Choosing N-representability conditions beyond P, Q and G: 6 electrons in 8 orbitals of acetylene beside beryllium dihydride, 3.40 Å apart

Acetylene beside beryllium dihydride, stacked in parallel 3.40 Å apart (atoms 1 to 4 are the first one's). It lies in the yz plane. Bond lengths in Å: C1–C2 1.19; Be–H6, Be–H7 1.28. We keep 6 electrons in 8 localized RHF/def2-SVP orbitals, and freeze the other 14. Filled in the mean field: 1 = σ(Be–H6), 2 = σ(Be–H7), 3 = π(C1–C2). Empty: 4 = px(Be), 5 = pz(Be), 6 = πz*(C1–C2), 7 = σ*(Be–H6), 8 = σ*(Be–H7).

H = Σ h_pq E_pq + ½ Σ (pq|rs)(E_pq E_rs − δ_qr E_ps), where E_pq = a_p†a_q + b_p†b_q, and a and b annihilate up and down electrons. Our bounds are for this finite model, defined by these rounded integrals, with h_pq = h_qp, (pq|rs) = (qp|rs) = (rs|pq) and all others zero. Repulsion integrals under 6 were replaced by their mean field. All energies are in millihartree.
h11 = −1833, h22 = −1833, h33 = −1508, h44 = −1435, h55 = −1463, h66 = −1124, h77 = −1115, h88 = −1115, h12 = −6, h13 = −11, h15 = 36, h16 = −6, h17 = 46, h23 = −11, h25 = 36, h26 = 6, h28 = 46, h35 = 31, h37 = −8, h38 = −8, h57 = 34, h58 = 34, h67 = 19, h68 = −19, h78 = −196
(11|11) = 574, (11|22) = 241, (11|33) = 152, (11|44) = 327, (11|55) = 329, (11|66) = 149, (11|77) = 531, (11|88) = 261, (22|22) = 574, (22|33) = 152, (22|44) = 327, (22|55) = 329, (22|66) = 149, (22|77) = 261, (22|88) = 531, (33|33) = 476, (33|44) = 152, (33|55) = 173, (33|66) = 483, (33|77) = 154, (33|88) = 154, (44|44) = 365, (44|55) = 329, (44|66) = 148, (44|77) = 329, (44|88) = 329, (55|55) = 369, (55|66) = 168, (55|77) = 330, (55|88) = 330, (66|66) = 518, (66|77) = 151, (66|88) = 151, (77|77) = 528, (77|88) = 275, (88|88) = 528
(14|14) = 28, (15|15) = 28, (17|17) = 123, (24|24) = 28, (25|25) = 28, (28|28) = 123, (35|35) = 7, (36|36) = 134, (45|45) = 19, (47|47) = 30, (48|48) = 30, (57|57) = 30, (58|58) = 30
(11|12) = −9, (11|16) = 6, (11|17) = −108, (11|18) = −24, (11|27) = 16, (11|28) = 31, (11|35) = −16, (11|36) = −9, (11|37) = 9, (11|78) = −16, (22|12) = −9, (22|17) = 31, (22|18) = 16, (22|26) = −6, (22|27) = −24, (22|28) = −108, (22|35) = −16, (22|36) = 9, (22|38) = 9, (22|78) = −16, (33|15) = −18, (33|25) = −18, (33|35) = 32, (33|37) = −10, (33|38) = −10, (33|57) = −21, (33|58) = −21, (44|17) = 30, (44|28) = 30, (44|35) = −16, (55|17) = 30, (55|28) = 30, (55|35) = −18, (66|15) = −17, (66|25) = −17, (66|35) = 35, (66|37) = −11, (66|38) = −11, (66|57) = −20, (66|58) = −20, (77|12) = −7, (77|16) = 6, (77|17) = −113, (77|18) = −13, (77|27) = 14, (77|28) = 30, (77|35) = −16, (77|36) = −7, (77|37) = 9, (77|78) = −15, (88|12) = −7, (88|17) = 30, (88|18) = 14, (88|26) = −6, (88|27) = −13, (88|28) = −113, (88|35) = −16, (88|36) = 7, (88|38) = 9, (88|78) = −15
(12|17) = 8, (12|28) = 8, (14|24) = 14, (14|47) = 26, (14|48) = 15, (15|25) = 14, (15|57) = 26, (15|58) = 15, (17|27) = −6, (17|78) = 7, (18|28) = −6, (24|47) = 15, (24|48) = 26, (25|57) = 15, (25|58) = 26, (28|78) = 7, (36|56) = 18, (36|67) = −6, (36|68) = −6, (47|48) = 18, (57|58) = 17

How cheaply can we bound the energy E of the lowest singlet to within 0.3? The variational 2-RDM (two-electron reduced density matrix) lower bound, or bootstrap, is a semidefinite program. Its unknowns are the one- and two-body moments (expectation values), and it minimizes ⟨H⟩ under conditions that the true state meets. The moments that it finds, the minimizer, need not be those of any state. They can be taken real, and averaged over spin rotations and the changes of orbitals' signs that leave H unchanged. We start with the sum rules ⟨N⟩ = 6, ⟨E_pq N⟩ = 6⟨E_pq⟩ and ⟨S²⟩ = 0, and with ⟨O†O⟩ ≥ 0 for every O that removes two electrons (the P condition), adds two (Q) or moves one (G). At each step we try further conditions, going on to larger ones, up to a limit, if none gains much. We shortlist them by their results, and from that list keep the cheapest that meets the target, or else the cheapest that gains at least half as much as the best.

For orbital 1, say, α1 = a1†a1, β1 = b1†b1, α1′ = 1 − α1, n1 = E11, m1 = 2 − n1, S1 is its spin, and s1 and d1 project on single and double occupation. A configuration lists the number of electrons in each orbital. The upper bound comes from a truncated configuration-interaction (CI) trial state, here CI with at most two singly occupied orbitals, at −6592.022. Its main configurations, with their weights rounded down, are 22200000 95.2%, 22000200 2.6%, 02200020 0.70%, 20200002 0.70%, 11220000 0.11%, 11202000 0.10%. We build several such states with the help of full CI, which is affordable here, and pick one with a small error. Full CI also guides the search, by showing how much is left to gain. Numbers are computed in floating point unless they are called proved. Proved bounds are rounded outwards. Unproved energies and gains can be off by 1 in their last digit, as we round them so that they add up. Working uses the printed numbers, an expectation value given without working uses the unrounded moments, and a 0 may be a small number rounded.

Step 1. P, Q and G give −6593.500, which leaves a gap of 1.478. We show a few of the moments, rounded, in units of 10⁻⁴. We mostly pick ones that differ a lot from the trial state's, or that a test below depends on.
moment | meaning | trial state | minimizer
m1m2 | holes in σ(Be–H6) times holes in σ(Be–H7) | 32 | 277
m1n6 | holes in σ(Be–H6) times electrons in πz*(C1–C2) | 12 | 225
m2n6 | holes in σ(Be–H7) times electrons in πz*(C1–C2) | 12 | 225
m2n8 | holes in σ(Be–H7) times electrons in σ*(Be–H7) | 304 | 332
E87 | an electron from σ*(Be–H6) to σ*(Be–H7) | 48 | 60
E71² | a pair from σ(Be–H6) to σ*(Be–H6) | −1701 | −1739
E21m3 | an electron from σ(Be–H6) to σ(Be–H7), times holes in π(C1–C2) | −1 | 134
Against the trial state, the minimizer changes the terms of H that move no electrons by +3.27. Among the others, it saves most on moving an electron from σ*(Be–H6) to σ*(Be–H7) (−0.58), then a pair from σ(Be–H6) to σ*(Be–H6) (−0.47), then a pair from σ(Be–H7) to σ*(Be–H7) (−0.47).
With K = n4 + n5 + n6 + n7 + n8 electrons excited, ⟨K(K − 1)⟩/⟨K⟩ would be 1 for double excitations alone. It is 1.06 in the trial state and 2.30 in the minimizer, whose excitations come in larger bunches.

Erdahl's T1 condition is ⟨O†O + OO†⟩ ≥ 0 for any sum O of products of three annihilators. The three-body terms cancel. T2 is like T1, but for products of a creator followed by two annihilators. The negative eigenvalues of the whole T1 matrix, over spin orbitals, add up to −1362 in those units, with most weight on products of the orbitals 167 (8%), 268 (8%), 136 (6%) and 236 (6%). Those of T2 add up to −7154, led by 6†34 (3%), 6†35 (2%), 3†16 (2%) and 3†26 (2%).

To find the numbered tests, we scan thousands of simple inequalities at the minimizer, and pick a few that it breaks, favouring short ones with a large estimated gain.

(1) This tests the amplitude for moving a pair from σ(Be–H6) to σ(Be–H7) with the T2 operators u = b1†a2a8, v = b3†a3a8 and w = b2†a1a8, writing (u,v) for ⟨u†v + vu†⟩.
(u,u) = ⟨β1′α2α8 + β1α2′α8′⟩ = ⟨α2′ − β1′α2′ + β1′α8 − α2′α8⟩ = 120 − 73 + 29 − 83 = −7, which is already impossible
(v,v) = ⟨α3β3′α8 + α3′β3α8′⟩ = ⟨α3′ − α3′β3′ − α3′α8 + β3′α8⟩ = 279 − 272 − 26 + 27 = 8
(w,w) = ⟨α1β2′α8 + α1′β2α8′⟩ = ⟨α1′ − α1′β2′ − α1′α8 + β2′α8⟩ = 120 − 73 − 32 + 83 = 98
(u,v) = ⟨−a2†b3†b1a3⟩ = 7
(u,w) = ⟨−a2†b2†b1a1⟩ = −24
(v,w) = ⟨−a3†b2†b3a1⟩ = 7
For O = 4u − 2v + w, (O,O) = 16(−7) + 4(8) + 98 − 16(7) + 8(−24) − 4(7) = −314, which is impossible. The trial state gives 282. Mixing in 314/596 ≈ 53% of the trial state would repair it, so alone it can close at most that much of the gap.

(2) X = β1′ + α7 + α8 − α2′ − β7 takes integer values, so X(X − 1) ≥ 0.
⟨½X(X − 1)⟩ = ⟨α2′ + β7 − β1′α2′ + β1′α7 − β1′β7 + β1′α8 − α2′α7 + α2′β7 − α2′α8 − α7β7 + α7α8 − β7α8⟩ = 120 + 86 − 73 + 83 − 83 + 29 − 32 + 29 − 83 − 79 + 4 − 9 = −8, which is impossible. The trial state gives 17.9. So alone it can close at most 8/25.9 ≈ 31% of the gap.

T2′ extends T2 by letting each of its two squares add its own single annihilators, on any of the same orbitals, to O. Braces limit O to some orbitals. Three sets in braces give the orbitals for each of O's three factors. Doublet or quartet limits O to that spin. We can ask that a few orbitals have a positive reduced density matrix, with only the electron numbers and spins that the other orbitals can complete. Its higher moments are new unknowns, shared with any other condition on those orbitals.
A condition's cost is its number of Lagrange multipliers: one for an equation or inequality, and r(r + 1)/2 for each spin block with r rows, which makes 6304 for P, Q and G. Its least eigenvalue is that of its matrix at the current minimizer, in the moments' units, with a row for each distinct product of operators. Its gain is the rise in the bound when we add it and solve again. A density matrix has a row for each allowed state. Higher moments are chosen to make the least eigenvalue as large as possible, even where kept conditions share them.
To search for good orbitals for a type of condition, we estimate the gains of many choices, solve with up to three of the most promising, and list the best. Other candidates may just take the orbitals of a numbered test. In all we solve with 11 conditions, and list 8.
condition | cost | least eigenvalue | gain
(1) alone | 1 | – | 0.045
(2) alone | 1 | – | 0.015
(1) with any coefficients | 6 | −14 | 0.047
T2 on {3,5} | 39 | −4.7 | 0.023
density matrix of {1,2,8} | 105 | −4.3 | 0.459
T2′ on {1,2}†{8}{1,2} | 115 | −15 | 0.093
quartet T1 on {1,2,3,6,7,8} | 210 | −36 | 0.069
density matrices of {1,2,7}, {1,2,8} and {3,5,6} | 315 | −4.9 | 0.789
We keep the density matrix of {1,2,8}, and the gap falls to 1.019.

Step 2. The unit is now 10⁻⁵.
moment | meaning | trial state | minimizer
d4 | px(Be) doubly occupied | 271 | 331
m1n5 | holes in σ(Be–H6) times electrons in pz(Be) | 517 | 1015
m2m3 | holes in σ(Be–H7) times holes in π(C1–C2) | 115 | 1692
m2n6 | holes in σ(Be–H7) times electrons in πz*(C1–C2) | 115 | 1659
E87 | an electron from σ*(Be–H6) to σ*(Be–H7) | 479 | 598
⟨K(K − 1)⟩/⟨K⟩ is 1.84, against 1.06 in the trial state.

The negative eigenvalues of T1 add up to −6141, led by 167 (9%), 236 (8%), 136 (7%) and 268 (6%). Those of T2 add up to −37587, led by 6†35 (3%), 2†17 (3%), 3†17 (2%) and 6†36 (2%).

(3) The spin of px(Be) can't pair fully with σ(Be–H6) and σ(Be–H7) at once. They have spin j ≤ 1, and its product with a spin ½ is at least −(j + 1)/2. So S4·(S1 + S2) ≥ −s4.
⟨s4 + S1·S4 + S2·S4⟩ = 13 + (−4) + (−36) = −27, which is impossible. The trial state gives 0.

(4) X = α4 + α5 + β7 − α1′ takes integer values, so X(X − 1) ≥ 0.
⟨½X(X − 1)⟩ = ⟨α1′ − α1′α4 − α1′α5 − α1′β7 + α4α5 + α4β7 + α5β7⟩ = 1083 − 242 − 256 − 817 + 11 + 73 + 101 = −47, which is impossible. The trial state gives 29.6. So alone it can close at most 47/76.6 ≈ 61% of the gap.

(5) The spin of σ*(Be–H6) can couple to px(Be) only while that holds one electron, and S4·S7 is −¾ in a singlet and ¼ in a triplet. So S4·S7 ≤ ¼ s4.
⟨¼ s4 − S4·S7⟩ = ¼(13) − 12 = −8.75, which is impossible. The trial state gives 0.

We solve with 15 conditions, and list 10.
condition | cost | least eigenvalue | gain
(4) alone | 1 | – | 0.025
(3) alone | 1 | – | 0.011
(5) alone | 1 | – | 0.009
density matrix of {4,7} | 15 | −4.3 | 0.009
quartet T1 on {2,3,6,7,8} | 55 | −88 | 0.053
(3) for every choice of orbitals | 168 | – | 0.018
T2 on {1,2,7}†{1,2}{1,7} | 276 | −174 | 0.152
quartet T2 on {1,2,7,8} | 300 | −190 | 0.360
T2 on {1,2,7} | 423 | −174 | 0.155
T2′ on {1,2,7}†{1,2}{1,7} | 423 | −174 | 0.155
We keep quartet T2 on {1,2,7,8}, and the gap falls to 0.659.

Step 3.
moment | meaning | trial state | minimizer
d4 | px(Be) doubly occupied | 271 | 306
m1m3 | holes in σ(Be–H6) times holes in π(C1–C2) | 115 | 1593
m2m3 | holes in σ(Be–H7) times holes in π(C1–C2) | 115 | 1561
S4·S5 | spin correlation of px(Be) and pz(Be) | 0 | 7
E87 | an electron from σ*(Be–H6) to σ*(Be–H7) | 479 | 552
⟨K(K − 1)⟩/⟨K⟩ is 1.68, against 1.06 in the trial state.

The negative eigenvalues of T1 add up to −6421, led by 167 (8%), 268 (8%), 367 (6%) and 368 (6%). Those of T2 add up to −27652, led by 6†35 (3%), 3†17 (3%), 3†28 (3%) and 3†36 (2%).

(6) The spin of pz(Be) can couple to px(Be) only while that holds one electron. So S4·S5 ≤ ¼ s4.
⟨¼ s4 − S4·S5⟩ = ¼(10) − 7 = −4.5, which is impossible. The trial state gives 0.

We solve with 20 conditions, and list 11.
condition | cost | least eigenvalue | gain
density matrix of {4,5} | 15 | −2.3 | 0.005
quartet T2 on {3,5,6} | 45 | −37 | 0.021
(6) for every choice of orbitals | 56 | – | 0.007
density matrix of {3,5,6} | 105 | −10 | 0.082
T2′ on {3,5,8}†{3}{3,5} | 126 | −48 | 0.016
quartet T1 on {2,3,5,6,7,8} | 210 | −96 | 0.044
T2 on {1,2,3,5}†{6}{1,3,5} | 378 | −67 | 0.056
quartet T1 on {2,3,4,5,6,7,8} | 630 | −96 | 0.044
T1 on {3,5,6,7,8} | 875 | −180 | 0.141
density matrix of {3,4,5,6} | 902 | −6.9 | 0.104
quartet T2 on {3,5,8}†{1,2,3,6,7}{2,3,5,6,7} | 1035 | −146 | 0.078
We keep the density matrix of {3,5,6}, and the gap falls to 0.577.

Step 4. The unit is now 10⁻⁴.
moment | meaning | trial state | minimizer
m1m3 | holes in σ(Be–H6) times holes in π(C1–C2) | 11 | 169
m2m3 | holes in σ(Be–H7) times holes in π(C1–C2) | 11 | 166
E87 | an electron from σ*(Be–H6) to σ*(Be–H7) | 48 | 55
E82² | a pair from σ(Be–H7) to σ*(Be–H7) | −1701 | −1720
E23E31 | electrons from π(C1–C2) to σ(Be–H7) and from σ(Be–H6) to π(C1–C2) | −1 | 54
Against the trial state, the minimizer changes the terms of H that move no electrons by +1.83. Among the others, it saves most on moving an electron from σ*(Be–H6) to σ*(Be–H7) (−0.37), then a pair from σ(Be–H7) to σ*(Be–H7) (−0.23), then a pair from σ(Be–H6) to σ*(Be–H6) (−0.19).
⟨K(K − 1)⟩/⟨K⟩ is 1.73, against 1.06 in the trial state.

The negative eigenvalues of T1 add up to −607, led by 368 (7%), 367 (7%), 167 (6%) and 268 (6%). Those of T2 add up to −2690, led by 3†16 (3%), 3†26 (3%), 6†36 (3%) and 3†17 (3%).

(7) This tests the amplitude for moving two electrons from σ(Be–H7) and π(C1–C2) to σ(Be–H6) and σ*(Be–H6) with the T2 operators u = b3†a1a3, v = b3†a2a3, w = b3†a1a7 and x = b3†a2a8.
(u,u) = ⟨α1α3β3′ + α1′α3′β3⟩ = ⟨β3′ + α1′α3′ − α1′β3′ − α3′β3′⟩ = 275 + 42 − 43 − 271 = 3
(v,v) = ⟨α2α3β3′ + α2′α3′β3⟩ = ⟨β3′ + α2′α3′ − α2′β3′ − α3′β3′⟩ = 275 + 41 − 42 − 271 = 3
(w,w) = ⟨α1β3′α7 + α1′β3α7′⟩ = ⟨α1′ − α1′β3′ − α1′α7 + β3′α7⟩ = 111 − 43 − 79 + 31 = 20
(x,x) = ⟨α2β3′α8 + α2′β3α8′⟩ = ⟨α2′ − α2′β3′ − α2′α8 + β3′α8⟩ = 113 − 42 − 80 + 30 = 21
(u,v) = ⟨−a2†a1α3′ + a2†a1β3′⟩ = −26 + 24 = −2
(u,w) = ⟨−a7†a3α1′ + a7†a3β3′⟩ = −6 + (−2) = −8
(u,x) = ⟨a2†a8†a3a1⟩ = −14
(v,w) = ⟨a1†a7†a3a2⟩ = −15
(v,x) = ⟨−a8†a3α2′ + a8†a3β3′⟩ = −7 + (−2) = −9
(w,x) = ⟨a2†a8†a7a1⟩ = 2
For O = 2u + 2v + w + x, (O,O) = 4(3) + 4(3) + 20 + 21 + 8(−2) + 4(−8) + 4(−14) + 4(−15) + 4(−9) + 2(2) = −131, which is impossible. The trial state gives 65. So alone it can close at most 131/196 ≈ 67% of the gap.

We solve with 13 conditions, and list 8.
condition | cost | least eigenvalue | gain
(7) alone | 1 | – | 0.013
(7) with any coefficients | 10 | −14 | 0.014
T2′ on {1,2}†{2,3}{3,6} | 274 | −7.8 | 0.029
quartet T2 on {1,2,3,8} | 300 | −19 | 0.027
T2 on {2,3,6} | 423 | −27 | 0.029
quartet T1 on {2,3,4,5,6,7,8} | 630 | −8.7 | 0.058
T1 on {3,5,6,7,8} | 875 | −8.2 | 0.076
density matrix of {1,2,7,8} | 902 | −0.15 | 0.156
The last addition has raised the gain of quartet T1 on {2,3,4,5,6,7,8} from 0.044 to 0.058. We keep the density matrix of {1,2,7,8}, and the gap falls to 0.421.

Step 5. The unit is now 10⁻⁵.
moment | meaning | trial state | minimizer
m1m3 | holes in σ(Be–H6) times holes in π(C1–C2) | 115 | 1238
m2m3 | holes in σ(Be–H7) times holes in π(C1–C2) | 115 | 1238
m3n7 | holes in π(C1–C2) times electrons in σ*(Be–H6) | 88 | 853
E87 | an electron from σ*(Be–H6) to σ*(Be–H7) | 479 | 540
E47E84 | electrons from σ*(Be–H6) to px(Be) and from px(Be) to σ*(Be–H7) | −4 | −86
⟨K(K − 1)⟩/⟨K⟩ is 1.51, against 1.06 in the trial state.

The negative eigenvalues of T1 add up to −2874, led by 367 (11%), 368 (11%), 134 (10%) and 234 (10%). Those of T2 add up to −16161, led by 6†36 (4%), 3†36 (3%), 1†36 (3%) and 2†36 (3%).

(8) X = α6 + α7 + α8 − α3′ takes integer values, so X(X − 1) ≥ 0.
⟨½X(X − 1)⟩ = ⟨α3′ − α3′α6 − α3′α7 − α3′α8 + α6α7 + α6α8 + α7α8⟩ = 2731 − 2707 − 214 − 214 + 177 + 177 + 8 = −42, which is impossible. The trial state gives 15. So alone it can close at most 42/57 ≈ 74% of the gap.

(9) This tests the amplitude for moving an electron from σ*(Be–H6) to σ*(Be–H7) with the T2 operators u = b4†a4b7 and v = b4†a4b8.
(u,u) = ⟨α4β4′β7 + α4′β4β7′⟩ = ⟨β4 − α4β4 + α4β7 − β4β7⟩ = 299 − 296 + 27 − 29 = 1
(v,v) = ⟨α4β4′β8 + α4′β4β8′⟩ = ⟨β4 − α4β4 + α4β8 − β4β8⟩ = 299 − 296 + 27 − 29 = 1
(u,v) = ⟨b8†b7α4 − b8†b7β4⟩ = 9 − 26 = −17
For O = u + v, (O,O) = 1 + 1 + 2(−17) = −32, which is impossible. The trial state gives 0.

We solve with 24 conditions, and list 12. From a long list like this one we also drop some at random, but never the best of all.
condition | cost | least eigenvalue | gain
(8) alone | 1 | – | 0.014
(9) with any coefficients | 3 | −16 | 0.009
density matrix of {1,3,6} | 105 | −12 | 0.025
(9) for every choice of orbitals | 168 | – | 0.014
T2 on {1,2}†{3,6}{2,3,5} | 308 | −63 | 0.033
density matrices of {1,3,6}, {2,3,6} and {4,7,8} | 315 | −12 | 0.066
T1 on {3,5,6,7,8} | 875 | −63 | 0.074
density matrix of {3,6,7,8} | 902 | −6.1 | 0.045
density matrices of {1,3,6,7} and {2,3,6,8} | 1804 | −5.2 | 0.094
T1 on {1,3,5,6,7,8} | 2695 | −72 | 0.092
T1 on {3,6,7}{1,3,5,8}{1,2,3,5,7,8} | 3625 | −79 | 0.113
T2 on {1,2,3,5,6,7}†{2,3}{1,3,6,8} | 4998 | −83 | 0.061
We keep the density matrices of {1,3,6}, {2,3,6} and {4,7,8}, and the gap falls to 0.355.

Step 6.
moment | meaning | trial state | minimizer
m1m3 | holes in σ(Be–H6) times holes in π(C1–C2) | 115 | 264
m2m3 | holes in σ(Be–H7) times holes in π(C1–C2) | 115 | 264
n4n6 | electrons in px(Be) times electrons in πz*(C1–C2) | 29 | 114
E87 | an electron from σ*(Be–H6) to σ*(Be–H7) | 479 | 535
E73n4 | an electron from π(C1–C2) to σ*(Be–H6), times electrons in px(Be) | 2 | 185

The negative eigenvalues of T1 add up to −1378, led by 367 (11%), 368 (11%), 127 (8%) and 128 (8%). Those of T2 add up to −6722, led by 1†36 (3%), 2†36 (3%), 4†36 (2%) and 3†13 (2%).

(10) This tests the amplitude for moving an electron from π(C1–C2) to σ*(Be–H6) with the T2 operators u = b4†a3a6, v = b4†a6a7 and w = b4†a6a8.
(u,u) = ⟨α3β4′α6 + α3′β4α6′⟩ = ⟨α6 + α3′β4 − α3′α6 − β4α6⟩ = 2713 + 28 − 2711 − 28 = 2
(v,v) = ⟨β4′α6α7 + β4α6′α7′⟩ = ⟨β4 − β4α6 − β4α7 + α6α7⟩ = 292 − 28 − 9 + 23 = 278
(w,w) = ⟨β4′α6α8 + β4α6′α8′⟩ = ⟨β4 − β4α6 − β4α8 + α6α8⟩ = 292 − 28 − 9 + 23 = 278
(u,v) = ⟨a7†a3β4 − a7†a3α6⟩ = 47 − (−1) = 48
(u,w) = ⟨a8†a3β4 − a8†a3α6⟩ = 47 − (−1) = 48
(v,w) = ⟨−a8†a7β4 + a8†a7α6⟩ = −8 + (−9) = −17
For O = 8u − v − w, (O,O) = 64(2) + 278 + 278 − 16(48) − 16(48) + 2(−17) = −886, which is impossible. The trial state gives 665. So alone it can close at most 886/1551 ≈ 57% of the gap.

We solve with 7 conditions, and list 5.
condition | cost | least eigenvalue | gain
(10) alone | 1 | – | 0.003
T2 on {4}†{6}{3,7,8} | 27 | −15 | 0.003
quartet T1 | 1596 | −45 | 0.058
quartet T2 on {1,2,3,5,7,8} | 4095 | −51 | 0.071
T2 on {2,3,5,8}†{3,5}{1,2,3,6,7,8} | 5268 | −36 | 0.037
We keep quartet T1, and the gap falls to 0.297.

These six additions cost 3323, and meet the target. Leaving out each addition in turn would lose 0.000, 0.000, 0.042, 0.128, 0.056 and 0.058. So quartet T2 on {1,2,7,8}, the costliest that the target can spare, could now be dropped, which would save 300 and leave a gap of 0.297. For comparison, P, Q and G would leave 0.467 with all of T1 at a cost of 15792, or 0.110 with all of T2′ at a cost of 164856.

For the conditions that we kept, the Lagrange multipliers write H as a constant plus terms with nonnegative expectation values (a sum-of-squares certificate, too long to print). Rounding them and the trial state, checking in exact arithmetic and rounding the result outwards proves −6592.319 ≤ E ≤ −6592.021.
Evaluating the certificate in the trial state shows where the remaining gap is, rounded so as to add up: 0.043 in P, 0.044 in Q, 0.131 in G, 0.003 in the density matrix of {1,2,8}, 0.005 in the density matrix of {3,5,6}, 0.047 in the density matrix of {1,2,7,8}, 0.010 in the density matrices of {1,3,6}, {2,3,6} and {4,7,8} and 0.014 in quartet T1. The other condition has under 0.001. Full CI gives −6592.123, so 0.101 of the gap is the trial state's own error.